Torsional levels of 5-phenylpyrimidine

Let φ be the C–C–C–C dihedral angle of 5-phenylpyrimidine (SMILES c1ccc(-c2cncnc2)cc1). In cm⁻¹, on 2π-periodic functions,

H = −F d²/dφ² + V, F = 0.394, V = 378 + 36 cos 2φ + 380 cos 4φ + 70 cos 6φ + 14 cos 8φ.

V was fitted to MP2/def2-TZVP energies along a relaxed scan (rms error 4 cm⁻¹), and F to the inverse reduced moment of inertia; the rounded numbers define H. Let E₀ < E₁ < … be the levels whose states are even in φ and have period π. Bound the ground level E₀ and the spacings above it, and find what they prove about the shape of 5-phenylpyrimidine. All claims are about this model, not about experiment.

Bounds, including derived ones, the tabulated min U and any figure marked "at least" or "at most", are rounded outwards (lower ones down, upper ones up). Percentages come from the printed numbers.

Between 0° and 90°, V peaks at 0° (878.0) and 90° (666.0). The well at 41° has V = 0.948 and V″ = 6004.15, so its harmonic quantum is √(2·0.394·6004.15) = 68.784 and its harmonic ground level 35.340.

For any S(φ), Barta's inequality with exp S gives E₀ ≥ min U, where U = V − 0.394(S″ + S′²). A cosine series S makes U a polynomial in cos 2φ, whose minimum is checked by Sturm's theorem.

S = 2.54 cos 2φ − 5.13 cos 4φ gives U ≈ 289.97 + 81.07 cos 2φ + 352.74 cos 4φ + 28.93 cos 6φ + 96.95 cos 8φ, with the minima 32.36 at 40° and 32.43 at 53°.

S = 0.726 cos 2φ − 4.984 cos 4φ − 0.568 cos 6φ gives a U with the minima 34.003 at 38° and 34.006 at 46°.

S = 1.71276 cos 2φ − 6.6609 cos 4φ − 0.25254 cos 6φ − 0.37906 cos 8φ gives a U with the minima 34.810 at 36°, 34.810 at 44° and 34.811 at 55°.

cosines in S | best min U found | distance to the upper bound 34.919141, relative to the zero-point energy 34.0 | time
1 | 0.9 | 100% | 60 ms
2 | 32.3 | 7.7% | 100 ms
3 | 34.00 | 2.7% | 100 ms
4 | 34.80 | 0.35% | 200 ms
6 | 34.9094 | 0.029% | 300 ms
8 | 34.9180 | 0.0034% | 500 ms
12 | 34.919113 | 8.2×10⁻⁵% | 1.5 s

Excited levels need another argument. Keep cos mφ for even m ≤ M. Within the omitted waves H ≥ 0.394m², and only the first 4 of them couple back, so a finite matrix bounds every level from below. That floor passes E₁ only from m ≈ √(101.9/0.394) = 16.1. The upper ends are Ritz values, and the results after this table use M = 56. Rows that would repeat the one above are left out.

M | E₀ | E₁ | time
8 | [−65, 62] | [−49, 265] | 4 ms
16 | [4, 38] | [30, 117] | 7 ms
24 | [34.69, 35.02] | [100.3, 102.3] | 10 ms
32 | [34.9186, 34.9197] | [101.855, 101.869] | 10 ms
40 | [34.919140, 34.919141] | [101.861757, 101.861834] | 10 ms
48 | [34.919140, 34.919141] | [101.861786, 101.861787] | 20 ms

In this table Barta's bound with 4 cosines is passed at M = 32. The lowest harmonic level, 35.340, is too high by at least 0.42.

With E₁ in [101.861786, 101.861787], the spacing E₁ − E₀ is 66.942 to 66.943. The same truncation works in the other sectors, where the bounds are subtracted before rounding. Among sin mφ with even m, the lowest level is at most 7×10⁻¹⁰ above E₀. Among cos mφ with odd m, the lowest level is at most 7×10⁻¹⁰ above E₀. Among sin mφ with odd m, the lowest level is at most 7×10⁻¹⁰ above E₀. E₀ is about 631.1 below the lowest peak, at 90°.

Gaps and ratios use the printed bounds unless stated. Intermediate decimals and uncertified values are each rounded from full precision.